Saturation field of competing exchange on the triangle-decorated triakis triangular lattice, J = (−1, 0.6, 0.6, 0.8, 1)

Spins 1/2 sit on the infinite triakis triangular lattice with an extra site joined to both ends of every bond. Its 2D cell has twelve sites (A, B1, B2, C1 to C3, D1 to D6), and A(1,0) is A shifted by (1,0) cells. Each cell's 27 bonds form five symmetry classes:
class 1, J₁ = −1: A–A(1,0), A–A(0,1), A–A(1,−1) (original bonds, making a connected net)
class 2, J₂ = 0.6: A–C1, A–C1(1,0), A–C2, A–C2(0,−1), A–C3, A–C3(1,−1) (making a connected net)
class 3, J₃ = 0.6: A–B1, A–B1(−1,0), A–B1(0,−1), A–B2, A–B2(1,0), A–B2(0,1) (original bonds, making a connected net)
class 4, J₄ = 0.8: A–D1, A–D2, A–D3(−1,0), A–D4, A–D5(1,0), A–D6 (making six-arm stars)
class 5, J₅ = 1: B1–D2, B1–D3, B1–D4(0,1), B2–D1, B2–D5, B2–D6(0,−1) (making three-arm stars)
H = Σ J Sᵢ·Sⱼ − h Σ Sᶻᵢ counts each bond once, with ħ = 1. Bound h*, the least h at which the fully polarized state is a ground state.

Bounds are rounded outwards (lower ones down, upper ones up). Gaps come from the printed bounds.

Let p₁, p₂, p₃, p₄, p₅ average the singlet projector Π = 1/4 − S·S by class, and n average ν = 1/2 − Sᶻ. A cell's energy exceeds the polarized state's by 3p₁ − 3.6 p₂ − 3.6 p₃ − 4.8 p₄ − 6p₅ + 12hn. Since 0 ≤ Πᵢⱼ ≤ νᵢ + νⱼ, and the antiferromagnetic couplings sum to 12 at A, 4.8 at B1, 1.2 at C1 and 1.8 at D1, h* ≤ 12.

Give a magnon, or one flipped spin, the amplitudes u = 12, −2, −2, −1, −1, −1, −1, −1, −1, −1, −1, −1 on A, B1, B2, C1, C2, C3, D1, D2, D3, D4, D5, D6 in every cell. A bond's Π is then (Δu)²/2, and by class Σ(Δu)² is 0, 6 × 13² = 1014, 6 × 14² = 1176, 6 × 13² = 1014 and 6 × 1² = 6. So h* ≥ (0.6 × 1014 + 0.6 × 1176 + 0.8 × 1014 + 6)/(2 × 161) = 5328/805 > 6.618.

This optimized state lies below the polarized one for h under its entry, by interval arithmetic.
state | h* ≥
one magnon, with Bloch phases (0°, 0°) per cell | 6.652
A search for compact bound states of two, three or four magnons found none that beats one magnon.

Spread the coefficients of 3p₁ − 3.6 p₂ − 3.6 p₃ − 4.8 p₄ − 6p₅ + 12hn over a cluster to make an operator W, perhaps with added terms whose weights cancel over equivalent places. If W ≥ 0, then summing its symmetry copies shows that no state lies below the polarized one, so h* ≤ h. Here is one of 12 clusters tried with tuned weights, the best trade-off of bound and simplicity in its size range:
I, C1 with its two neighbours and four further sites: C1, A(−1,0), A, B2, B1(−1,0), D1, D3(−1,0)
The table has the best h at which a search by Newton's method certified each, to 0.001, with the number of free weights in brackets.
cluster | sites | equal weights | tuned weights | added pair terms | added three-site terms | gap relative to 6.652 | seconds
I | 7 | 7.440 | 6.653 (3) | 6.653 (7) | 6.653 (16) | 0.015% | 1

At h = 6.66, number the sites of I from 1 to 7 and share out these weights evenly:
Π, class 1, total 3: 3 over 2–3
Π, class 2, total −3.6: −2.2 over 1–2; −1.4 over 1–3
Π, class 3, total −3.6: −2.3 over 2–4, 2–5; −1.3 over 3–4, 3–5
Π, class 4, total −4.8: −4.8 over 3–6, 3–7
Π, class 5, total −6: −6 over 4–6, 5–7
ν, A sites, total 6.66: 2.56 over 2; 4.1 over 3
ν, B sites, total 13.32: 13.32 over 4, 5
ν, C sites, total 19.98: 19.98 over 1
ν, D sites, total 39.96: 39.96 over 6, 7
With 1 to 6 flipped spins, W's lowest levels are 0.0038, 0.27, 6.1, 12, 34, 57, and no other sector of flipped spins goes below the least of them. Interval Cholesky factorization proves W ≥ 0.0038 outside the polarized state, where it vanishes, so h* ≤ 6.66. The table's 6.653 comes from a separate certificate at that h, with the weights tuned to seven decimals.

The best upper bound is the table's entry for I with tuned weights, whose certificate isn't printed. So 6.652 ≤ h* ≤ 6.653. The two sides are only 0.001 apart.